Using the spin of an open shell in a 2-RDM bound: 6 electrons in 7 orbitals of triplet glyoxylic acid

Triplet glyoxylic acid (C₂H₂O₃, SMILES O=CC(=O)O, with its heavy atoms numbered from the left). It lies in the xy plane. Bond lengths in Å: O1–C2 1.24; C2–C3 1.46; C3–O4 1.22. We keep 6 electrons in 7 localized ROHF/6-31G orbitals of the triplet, and freeze the other 32. Filled in the mean field: 1 = σ(C2–C3), 2 = πz(C3–O4). Half filled: 3 = p(O1), 4 = πz*(O1–C2). Empty: 5 = πz*(C2–C3–O4), 6 = σ*(C2–C3), 7 = outer πz(O1–C2–C3). Outer orbitals lie beyond the valence shells.

H = Σ h_pq E_pq + ½ Σ (pq|rs)(E_pq E_rs − δ_qr E_ps), where E_pq = a_p†a_q + b_p†b_q, and a and b annihilate up and down electrons. Our bounds are for this finite model, defined by these rounded integrals, with h_pq = h_qp, (pq|rs) = (qp|rs) = (rs|pq) and all others zero. Repulsion integrals under 15 were replaced by their mean field. All energies are in millihartree.
h11 = −3053, h22 = −2276, h33 = −2026, h44 = −2104, h55 = −1988, h66 = −1959, h77 = −798, h13 = −61, h16 = 25, h24 = 85, h25 = 120, h27 = −62, h36 = 112, h45 = −20, h47 = 191, h57 = 18
(11|11) = 710, (11|22) = 348, (11|33) = 319, (11|44) = 446, (11|55) = 456, (11|66) = 648, (11|77) = 324, (22|22) = 583, (22|33) = 180, (22|44) = 277, (22|55) = 463, (22|66) = 361, (22|77) = 209, (33|33) = 753, (33|44) = 386, (33|55) = 243, (33|66) = 321, (33|77) = 466, (44|44) = 446, (44|55) = 338, (44|66) = 438, (44|77) = 359, (55|55) = 498, (55|66) = 468, (55|77) = 266, (66|66) = 640, (66|77) = 323, (77|77) = 396
(13|13) = 22, (14|14) = 41, (15|15) = 23, (16|16) = 147, (24|24) = 38, (25|25) = 119, (36|36) = 19, (45|45) = 69, (46|46) = 22, (47|47) = 45, (56|56) = 31, (57|57) = 22
(11|13) = 62, (11|24) = −54, (11|25) = −81, (11|27) = 22, (11|36) = −33, (11|45) = −19, (11|47) = −47, (22|13) = 32, (22|16) = −63, (22|24) = 72, (22|25) = 74, (22|27) = 18, (22|36) = −32, (22|45) = 94, (22|57) = −29, (33|13) = −66, (33|16) = 34, (33|24) = −32, (33|25) = −18, (33|36) = 71, (33|45) = −74, (33|47) = −99, (33|57) = 42, (44|16) = 68, (44|24) = −33, (44|45) = −71, (44|47) = −58, (44|57) = 27, (55|13) = 40, (55|16) = −70, (55|25) = −41, (55|27) = 29, (55|36) = −36, (55|45) = 54, (55|47) = −27, (55|57) = −37, (66|13) = 52, (66|24) = −45, (66|25) = −76, (66|27) = 28, (66|36) = −32, (66|45) = −19, (66|47) = −56, (77|13) = −23, (77|16) = 25, (77|24) = −30, (77|25) = −25, (77|36) = 28, (77|45) = −53, (77|47) = −58, (77|57) = 24
(12|14) = −18, (12|56) = 19, (13|16) = −20, (13|36) = −17, (13|45) = 16, (14|46) = 20, (14|56) = −26, (15|56) = −19, (16|25) = 38, (16|36) = 27, (16|45) = −67, (16|47) = −19, (16|57) = 38, (24|25) = 57, (24|45) = 27, (25|57) = 21, (36|45) = −18, (45|47) = 24, (45|57) = −28, (47|57) = −15

How cheaply can we narrow the window on the energy E of the lowest triplet, and how much comes from its spin alone? The variational 2-RDM (two-electron reduced density matrix) lower bound, or bootstrap, is a semidefinite program. Its unknowns are the one- and two-body moments (expectation values), and it minimizes ⟨H⟩ under conditions that the true state meets. The moments that it finds, the minimizer, need not be those of any state. They can be taken real, and averaged over spin rotations and the changes of orbitals' signs that leave H unchanged. For an open shell, averaging over rotations makes the program smaller but the bound weaker. We start with the sum rules ⟨N⟩ = 6, ⟨E_pq N⟩ = 6⟨E_pq⟩ and ⟨S²⟩ = 2, and with ⟨O†O⟩ ≥ 0 for every O that removes two electrons (the P condition), adds two (Q) or moves one (G). Our plan from the start is to take the state with Sz = S in place of the average over rotations. In the first step we compare that with some cheap conditions, and then we set a target for the gap. At each later step we try further conditions, going on to larger ones, up to a limit, if none gains much. We shortlist them by their results, and from that list keep the cheapest that meets the target, or else the cheapest that gains at least nine tenths as much as the best.

For orbital 1, say, α1 = a1†a1, β1 = b1†b1, α1′ = 1 − α1, n1 = E11, m1 = 2 − n1, q1 = n1 − 1, S1 is its spin, and z1 and s1 project on zero and single occupation. A configuration lists the number of electrons in each orbital. The upper bound comes from a truncated configuration-interaction (CI) trial state, here multireference CISD (up to two electrons moved from 2211000 or 2011200), at −9416.52. Its main configurations, with their weights rounded down, are 2211000 95.3%, 2011200 1.3%, 2111100 1.0%, 2112000 0.54%, 2012100 0.46%, 0211020 0.39%. We build several such states with the help of full CI, which is affordable here, and pick one with a small error. Full CI also guides the search, by showing how much is left to gain. Numbers are computed in floating point unless they are called proved. Proved bounds are rounded outwards. Unproved energies and gains can be off by 1 in their last digit, as we round them so that they add up. Working uses the printed numbers, an expectation value given without working uses the unrounded moments, and a 0 may be a small number rounded.

Step 1. P, Q and G give −9427.41, which leaves a gap of 10.89. We show a few of the moments, rounded, in units of 10⁻⁴. We mostly pick ones that differ a lot from the trial state's, or that a test below depends on.
moment | meaning | trial state | minimizer
q3 | excess electrons in p(O1) | 1 | 89
z2 | πz(C3–O4) empty | 188 | 261
S2·S3 | spin correlation of πz(C3–O4) and p(O1) | 40 | 163
S3·S5 | spin correlation of p(O1) and πz*(C2–C3–O4) | 27 | 112
S3·S6 | spin correlation of p(O1) and σ*(C2–C3) | 0 | −104
E61 | an electron from σ(C2–C3) to σ*(C2–C3) | 93 | 110
E52² | a pair from πz(C3–O4) to πz*(C2–C3–O4) | −2320 | −2663
Against the trial state, the minimizer changes the terms of H that move no electrons by +16.3. Among the others, it saves most on moving a pair from πz(C3–O4) to πz*(C2–C3–O4) (−4.1), then an electron from σ(C2–C3) to σ*(C2–C3) (−3.5), then an electron from πz(C3–O4) to πz*(C2–C3–O4) (−2.9).

In this step we search separately for inequalities that involve the total spin, and reserve up to two numbered tests for them, even if other kinds of test promise more. To find the other numbered tests, we scan thousands of simple inequalities at the minimizer, and pick a few that it breaks, favouring short ones with a large estimated gain.

(1) Let T = S1 + S3 + S6, the spin of σ(C2–C3), p(O1) and σ*(C2–C3), and R = S − T. They must couple to spin 1, so T·S = ½(S² + T² − R²) is 0 if T² = 0, and otherwise has these ranges: T² = ¾, −½ to 1; T² = 2, −1 to 2; T² = 15/4, −3/2 to 5/2. So 4 T² − 3 T·S ≥ 0.
⟨T²⟩ = ⟨¾ s1 + ¾ s3 + ¾ s6 + 2 S1·S3 + 2 S1·S6 + 2 S3·S6⟩ = ¾(59) + ¾(9907) + ¾(71) + 2(15) + 2(−46) + 2(−104) ≈ 7258
⟨T·R⟩ = ⟨S1·S2 + S1·S4 + S1·S5 + S1·S7 + S2·S3 + S3·S4 + S3·S5 + S3·S7 + S2·S6 + S4·S6 + S5·S6 + S6·S7⟩ = −24 + (−2) + 11 + 0 + 163 + 2429 + 112 + 0 + 24 + 11 + (−14) + 0 = 2710
With T·S = T² + T·R, ⟨4 T² − 3 T·S⟩ = ⟨T² − 3 T·R⟩ = 7258 − 3(2710) = −872, which is impossible. The trial state gives 57.

(2) While πz(C3–O4) holds one electron, the other orbitals have spin ½ or 3/2, to make 1 in all. Then S2·S = ½(S² + S2² − (S − S2)²) is 1 or −½. So S2·S ≤ s2.
⟨S2·S⟩ = ⟨¾ s2 + S1·S2 + S2·S3 + S2·S4 + S2·S5 + S2·S6 + S2·S7⟩ = ¾(165) + (−24) + 163 + 19 + (−10) + 24 + (−1) ≈ 295
⟨s2 − S2·S⟩ = 165 − 295 = −130, which is impossible. The trial state gives 14.7.

(3) The spin of p(O1) can couple to πz(C3–O4) only while that holds one electron, and S2·S3 is −¾ in a singlet and ¼ in a triplet. So S2·S3 ≤ ¼ s2.
⟨¼ s2 − S2·S3⟩ = ¼(165) − 163 ≈ −122, which is impossible. The trial state gives 3.7.

Erdahl's T1 condition is ⟨O†O + OO†⟩ ≥ 0 for any sum O of products of three annihilators. The three-body terms cancel. T2 is like T1, but for products of a creator followed by two annihilators. T2′ extends T2 by letting each of its two squares add its own single annihilators, on any of the same orbitals, to O. Three sets in braces give the orbitals for each of O's three factors. Doublet or quartet limits O to that spin. We can ask that a few orbitals have a positive reduced density matrix, with only the electron numbers and spins that the other orbitals can complete. Its higher moments are new unknowns, shared with any other condition on those orbitals.
A condition's cost is its number of Lagrange multipliers: one for an equation or inequality, and r(r + 1)/2 for each spin block with r rows, which makes 3724 for P, Q and G. Its least eigenvalue is that of its matrix at the current minimizer, in the moments' units, with a row for each distinct product of operators. Its gain is the rise in the bound when we add it and solve again. A density matrix has a row for each allowed state. Higher moments are chosen to make the least eigenvalue as large as possible, even where kept conditions share them.
Instead of averaging over rotations, we can take the member |ψ⟩ of the multiplet with Sz = S. Its up and down moments are then separate unknowns, the sum rules say that N↑ − 4, N↓ − 2 and S₊ = Σ a_p†b_p annihilate it, and each block has one change in Sz instead of one spin.
To search for good orbitals for a type of condition, we estimate the gains of many choices, solve with up to three of the most promising, and list the best. Other candidates may just take the orbitals of a numbered test. In all we solve with 11 conditions, and list 10.
condition | cost | least eigenvalue | gain
(1) alone | 1 | – | 1.25
(3) alone | 1 | – | 0.68
(2) alone | 1 | – | 0.47
(2) for every choice of orbitals | 7 | – | 0.92
(1) for every choice of orbitals | 35 | – | 1.56
quartet T1 | 630 | −33 | 1.21
density matrices of {1,2,4,5} and {2,3,4,5} | 1756 | −4.5 | 5.43
T1 on {1,2,5}{2,3,4,5}{1,2,3,4,6} | 1901 | −167 | 6.73
T2′ on {2,3,4,5}†{2,4,5}{2,3,4,5} | 2646 | −224 | 3.66
P, Q and G for Sz = S | 10675 | – | 8.57
Taking Sz = S gains most in this table, but we put a low cap on the others' cost. Adding all of T1 instead would gain 8.13 at a cost of 6958. As planned, we take Sz = S from now on, and the gap falls to 2.32. We set a target of 0.7.

Step 2.
moment | meaning | trial state | minimizer
m1m2 | holes in σ(C2–C3) times holes in πz(C3–O4) | 20 | 95
m1n6 | holes in σ(C2–C3) times electrons in σ*(C2–C3) | 231 | 273
α2 − β2 | spin density of πz(C3–O4) | 159 | 205
α4 − β4 | spin density of πz*(O1–C2) | 9720 | 9672
E41E64 | electrons from σ(C2–C3) to πz*(O1–C2) and from πz*(O1–C2) to σ*(C2–C3) | −306 | −438

(4) This tests the amplitude for moving an electron from σ(C2–C3) to σ*(C2–C3) with the T2 operators u = a1†b1b6, v = a1†b1b3 and w = a4†b1b4, writing (u,v) for ⟨u†v + vu†⟩.
(u,u) = ⟨α1′β1β6 + α1β1′β6′⟩ = ⟨β1′ − α1′β1′ + α1′β6 − β1′β6⟩ = 95 − 56 + 48 − 77 = 10
(v,v) = ⟨α1′β1β3 + α1β1′β3′⟩ = ⟨β1′ − α1′β1′ + α1′β3 − β1′β3⟩ = 95 − 56 + 4 − 19 = 24
(w,w) = ⟨β1α4′β4 + β1′α4β4′⟩ = ⟨β4 + β1′α4 − β1′β4 − α4β4⟩ = 200 + 54 − 23 − 110 = 121
(u,v) = ⟨b6†b3α1′ − b6†b3β1′⟩ = −8 − (−23) = 15
(u,w) = ⟨−a4†b6†b4a1⟩ = 32
(v,w) = ⟨−a4†b3†b4a1⟩ = −4
For O = 4u − 2v − w, (O,O) = 16(10) + 4(24) + 121 − 16(15) − 8(32) + 4(−4) = −135, which is impossible. The trial state gives 120. Mixing in 135/255 ≈ 53% of the trial state would repair it, so alone it can close at most that much of the gap.

(5) X = α3 + β3 + α6 + β6 − β1′ − 1 takes integer values, so X(X − 1) ≥ 0.
⟨½X(X − 1)⟩ = ⟨1 + 2 β1′ − α3 − β3 − α6 − β6 − β1′α3 − β1′β3 − β1′α6 − β1′β6 + α3β3 + α3α6 + β3α6 + α3β6 + β3β6 + α6β6⟩ = 10000 + 2(95) − 9984 − 19 − 94 − 77 − 82 − 19 − 69 − 77 + 7 + 78 + 12 + 73 + 6 + 50 = −5, which is impossible. The trial state gives 1.6.

Braces limit O to some orbitals. Spin-resolved P, Q and G count only the part of O|ψ⟩ whose spin equals its Sz = M ≥ 0. With O′ = [S₊, O] and O″ = [S₊, O′], its squared norm is ⟨O†O⟩ − ⟨O′†O′⟩/(2M + 2) + ⟨O″†O″⟩/(2(2M + 2)(2M + 3)).
We solve with 11 conditions, and list 10.
condition | cost | least eigenvalue | gain
(4) alone | 1 | – | 0.05
(5) for every choice of orbitals | 105 | – | 0.02
density matrix of {1,3,6} | 218 | – | 0.14
T2 on {1,4}†{1}{3,4,6} | 384 | −7.2 | 0.05
T2 on {1,3,6}†{2,4,5}{2,4,5} | 1422 | −21 | 0.68
spin-resolved Q | 1687 | −3.8 | 0.03
spin-resolved P | 1687 | −1.8 | 0.02
T1 on {1,2,4}{1,2,4,5}{2,4,5,6} | 2180 | −21 | 0.97
T1 on {1,2,4,5,6} | 2660 | −22 | 1.07
spin-resolved G | 7301 | −17 | 0.24
We keep T1 on {1,2,4}{1,2,4,5}{2,4,5,6}, and the gap falls to 1.35.

Step 3. The unit is now 10⁻⁵.
moment | meaning | trial state | minimizer
m2 | holes in πz(C3–O4) | 5492 | 5908
m1n6 | holes in σ(C2–C3) times electrons in σ*(C2–C3) | 2306 | 2537
α2 − β2 | spin density of πz(C3–O4) | 1595 | 1909
α4 − β4 | spin density of πz*(O1–C2) | 97196 | 96840
E61² | a pair from σ(C2–C3) to σ*(C2–C3) | −12545 | −13114

(6) X = α3 + α6 − α1′ − β4 takes integer values, so X(X − 1) ≥ 0.
⟨½X(X − 1)⟩ = ⟨α1′ + β4 − α1′α3 + α1′β4 − α1′α6 − α3β4 + α3α6 − β4α6⟩ = 739 + 1882 − 708 + 23 − 735 − 1839 + 749 − 133 = −22, which is impossible. The trial state gives 1.8.

We solve with 16 conditions, and list 11.
condition | cost | least eigenvalue | gain
(6) alone | 1 | – | 0.01
T1 on {1,3,5,6} | 620 | −36 | 0.13
T2 on {1,3,6}†{4}{1,3,6} | 846 | −30 | 0.04
T1 on {3,6}{1,3,6}{4,5,6} | 868 | −36 | 0.15
density matrices of {1,2,6}, {1,3,6}, {1,4,6} and {1,5,6} | 872 | – | 0.26
spin-resolved Q | 1687 | −6.1 | 0.01
spin-resolved P | 1687 | −5.6 | 0.01
T1 on {1,2,3,5,6} | 2660 | −49 | 0.29
T1 on {1,2,4,5,6} | 2660 | −27 | 0.10
T2′ on {1,3,5,6}†{4,5}{2,4,5,6} | 6900 | −52 | 0.10
spin-resolved G | 7301 | −85 | 0.11
The last addition has cut the gain of T1 on {1,2,4,5,6} from 1.07 to 0.10. We keep T1 on {1,2,3,5,6}, and the gap falls to 1.06.

Step 4. The unit is now 10⁻⁴.
moment | meaning | trial state | minimizer
m2 | holes in πz(C3–O4) | 549 | 585
n5 | electrons in πz*(C2–C3–O4) | 496 | 521
α2 − β2 | spin density of πz(C3–O4) | 159 | 186
α4 − β4 | spin density of πz*(O1–C2) | 9720 | 9687
E61² | a pair from σ(C2–C3) to σ*(C2–C3) | −1255 | −1303
Against the trial state, the minimizer changes the terms of H that move no electrons by +3.16. Among the others, it saves most on moving a pair from σ(C2–C3) to σ*(C2–C3) (−0.72), then an electron from πz(C3–O4) to πz*(C2–C3–O4) (−0.59), then an electron from πz*(O1–C2) to πz*(C2–C3–O4) (−0.49).

We solve with 14 conditions, and list 10.
condition | cost | least eigenvalue | gain
density matrix of {1,3,6} | 218 | – | 0.01
T1 on {1,3,4,6} | 620 | −1.8 | 0.02
T1 on {2,5}{1,3,6}{2,4,5} | 1212 | −4.3 | 0.13
spin-resolved P | 1687 | −0.32 | 0.00
spin-resolved Q | 1687 | −0.54 | 0.01
T2 on {1,3,6}†{2,4,5}{2,4,5,7} | 4374 | −5.4 | 0.07
T1 on {1,4,5}{1,2,4,6}{2,3,4,5,6} | 6386 | −4.8 | 0.25
spin-resolved G | 7301 | −2.4 | 0.05
T1 on {1,2,4,5,6,7} | 8610 | −2.8 | 0.13
T2′ on {2,4,5}†{1,3,6}{1,2,3,4,5,6} | 18102 | −6.1 | 0.15
We keep T1 on {1,4,5}{1,2,4,6}{2,3,4,5,6}, and the gap falls to 0.81.

Step 5.
moment | meaning | trial state | minimizer
m2 | holes in πz(C3–O4) | 549 | 579
n5 | electrons in πz*(C2–C3–O4) | 496 | 517
α2 − β2 | spin density of πz(C3–O4) | 159 | 181
α4 − β4 | spin density of πz*(O1–C2) | 9720 | 9693
E61² | a pair from σ(C2–C3) to σ*(C2–C3) | −1255 | −1299

We solve with 11 conditions, and list 10.
condition | cost | least eigenvalue | gain
density matrices of {1,3,6}, {1,4,6}, {2,4,7} and {4,5,7} | 872 | – | 0.01
spin-resolved Q | 1687 | −0.10 | 0.00
spin-resolved P | 1687 | −0.18 | 0.00
T1 on {1,2,3}{3,5,6}{1,2,4,5,6} | 5454 | −1.4 | 0.03
spin-resolved G | 7301 | −0.75 | 0.02
T1 on {1,2,3,4,5,6} | 8610 | −1.5 | 0.07
T2 on {1,3,4,6}†{1,4,5}{1,2,4,5,6} | 15852 | −0.79 | 0.00
T2′ on {2,4,5}†{1,3,6}{1,2,3,4,5,6} | 18102 | −1.4 | 0.03
all of T1 | 23016 | −1.6 | 0.17
T2′ on {2,3,4,5,6}†{1,2,6}{1,2,3,4,5,6} | 46716 | −2.9 | 0.14
We keep all of T1, and the gap falls to 0.64.

That meets the target. All three spin-resolved conditions, in place of our additions, would leave 2.05. Leaving out each addition in turn would lose 0.00, 0.00, 0.00 and 0.17. So T1 on {1,4,5}{1,2,4,6}{2,3,4,5,6}, the costliest that the target can spare, could now be dropped, which would save 6386 and leave a gap of 0.64. For comparison, P, Q and G for Sz = S would leave 0.35 with all of T2′ at a cost of 276276.

For the conditions that we kept, the Lagrange multipliers write H as a constant plus terms with nonnegative expectation values (a sum-of-squares certificate, too long to print). Rounding them and the trial state, checking in exact arithmetic and rounding the result outwards proves −9417.17 ≤ E ≤ −9416.52.
Evaluating the certificate in the trial state shows where the remaining gap is, rounded so as to add up: 0.02 in P, 0.42 in G and 0.20 in all of T1. The other conditions have under 0.01 each. Full CI gives −9416.84, so 0.32 of the gap is the trial state's own error.